A wire network of eight cells at flux 3/8 per square

· · 1 1
2 3 4 5
6 6 7 ·
8 8 · ·

Equal digits mark the unit squares of one cell, and thin wires follow the cells' outlines. With f = 3/8 flux quanta per square, bound the lowest eigenvalue λ of (−i d/ds − a)², where a is the vector potential along a wire and junctions are Kirchhoff. In a superconductor, λ sets the Little–Parks shift of Tc.

Bounds are rounded outwards (lower ones down, upper ones up). Percentages come from the printed bounds.

From the picture's lower left corner, the junctions are at A(1, 3), B(2, 3), C(3, 3), D(4, 3), E(0, 2), F(1, 2), G(2, 2), H(3, 2), I(0, 1), J(2, 1). A ring of length P whose flux is δ from an integer costs at least (2πδ/P)². Share out each wire's kinetic energy among rings:

cells enclosed | wires | P | flux | level | share | share×level ≥
1 | BC BD CD | 6 | 3/4 | π²/144 | 2/3 | 0.0456
2 | AE AF EF | 4 | 3/8 | 9π²/256 | 1/6 | 0.0578
3 | AB AF BG FG | 4 | 3/8 | 9π²/256 | 1/6 | 0.0578
4 | BC BG CH GH | 4 | 3/8 | 9π²/256 | 1/6 | 0.0578
5 | CD CH DH | 4 | 3/8 | 9π²/256 | 1/6 | 0.0578
7 | GH GJ HJ | 4 | 3/8 | 9π²/256 | 1/3 | 0.1156
8 | IJ IJ′ | 6 | 3/4 | π²/144 | 2/3 | 0.0456
6, 8 | EF EI FG GJ IJ′ | 8 | 3/2 | π²/64 | 1/3 | 0.0514
1, 4, 5 | BD BG DH GH | 8 | 3/2 | π²/64 | 1/3 | 0.0514
2, 3, 6 | AB AE BG EI GJ IJ | 8 | 3/2 | π²/64 | 1/3 | 0.0514

No wire's shares may exceed 1 in all, and each wire collects share×level from every ring through it. The phase θ is for later.

wire | cells beside it | ℓ | θ = 2πf∫x dy | share used | cost per probability
AB | 3 | 1 | 0 | 1/2 | 0.0578 + 0.0514 = 0.1092
AE | 2 | 2 | 0 | 1/2 | 0.0578 + 0.0514 = 0.1092
AF | 2, 3 | 1 | −3π/4 | 1/3 | 0.0578 + 0.0578 = 0.1156
BC | 1, 4 | 1 | 0 | 5/6 | 0.0456 + 0.0578 = 0.1034
BD | 1 | 4 | −3π/2 | 1 | 0.0456 + 0.0514 = 0.0970
BG | 3, 4 | 1 | −3π/2 | 1 | 0.0578 + 0.0578 + 0.0514 + 0.0514 = 0.2184
CD | 1, 5 | 1 | 0 | 5/6 | 0.0456 + 0.0578 = 0.1034
CH | 4, 5 | 1 | −9π/4 | 1/3 | 0.0578 + 0.0578 = 0.1156
DH | 5 | 2 | −3π | 1/2 | 0.0578 + 0.0514 = 0.1092
EF | 2, 6 | 1 | 0 | 1/2 | 0.0578 + 0.0514 = 0.1092
EI | 6 | 1 | 0 | 2/3 | 0.0514 + 0.0514 = 0.1028
FG | 3, 6 | 1 | 0 | 1/2 | 0.0578 + 0.0514 = 0.1092
GH | 4, 7 | 1 | 0 | 5/6 | 0.0578 + 0.1156 + 0.0514 = 0.2248
GJ | 6, 7 | 1 | −3π/2 | 1 | 0.1156 + 0.0514 + 0.0514 = 0.2184
HJ | 7 | 2 | −9π/4 | 1/3 | 0.1156
IJ | 6, 8 | 2 | 0 | 1 | 0.0456 + 0.0514 = 0.0970
IJ′ | 8 | 4 | 3π/2 | 1 | 0.0456 + 0.0514 = 0.0970

The cheapest wire bounds the whole, so λ ≥ 0.0970, set by BD, IJ and IJ′. From above, London's trial state has constant modulus. If its phase winds (1, 0, 0, 1, 0, 1, 0, 1) times around the cells, its loop currents 2πj obey Kirchhoff's equations, with lengths as resistances and winding − flux as the source:

6j₁ − j₄ − j₅ = 1 − 3/4
4j₂ − j₃ − j₆ = −3/8
−j₂ + 4j₃ − j₄ − j₆ = −3/8
−j₁ − j₃ + 4j₄ − j₅ − j₇ = 1 − 3/8
−j₁ − j₄ + 4j₅ = −3/8
−j₂ − j₃ + 6j₆ − j₇ − 2j₈ = 1 − 3/4
−j₄ − j₆ + 4j₇ = −3/8
−2j₆ + 6j₈ = 1 − 3/4

Thus j ≈ (0.05318, −0.11254, −0.08862, 0.11963, −0.05055, 0.01344, −0.06048, 0.04615), and Σj×(right side) ≈ 0.22003. Times 4π², over the total length 27, this gives λ ≤ 0.3218. The windings (1, 0, 1, 0, 0, 1, 0, 1) give the next-lowest value, 0.3803.

Solving on each wire gives an exact count. The levels below k² number Σ⌊kℓ/π⌋ plus the negative pivots of the Hermitian matrix with diagonal Σ cot kℓ and off-diagonals −Σexp(iθ)/sin kℓ.

Here every kℓ is below π, so only the pivots count.

k | pivots, A to J | count
0.4532 | 4.89, 4.85, 5.08, 1.30, 4.44, 3.98, 5.69, 3.27, 1.16, 0.0020 | 0
0.4533 | 4.89, 4.84, 5.08, 1.30, 4.44, 3.98, 5.69, 3.27, 1.16, −0.0018 | 1

The count gives 0.205390 ≤ λ ≤ 0.205481. The rings reach 47% of that upper bound, and London's exceeds it by 57%.

The three methods at this and other fields:

flux f | rings' bound, best shares | λ | London's bound | windings
1/12 | 0.0521 | 0.0820 to 0.0821 | 0.0846 | (0, 0, 0, 0, 0, 0, 0, 0)
1/6 | 0.0948 | 0.189 to 0.190 | 0.221 | (0, 0, 0, 0, 0, 1, 0, 0)
1/4 | 0.129 | 0.243 to 0.244 | 0.282 | (1, 0, 0, 0, 0, 1, 0, 0)
1/3 | 0.0846 | 0.239 to 0.240 | 0.347 | (1, 0, 0, 1, 0, 1, 0, 1)
3/8 | 0.102 | 0.205390 to 0.205481 | 0.322 | (1, 0, 0, 1, 0, 1, 0, 1)
5/12 | 0.0600 | 0.181 to 0.182 | 0.339 | (1, 0, 0, 1, 0, 1, 0, 1)
1/2 | 0.0601 | 0.151 to 0.152 | 0.344 | (1, 0, 1, 0, 1, 1, 1, 1)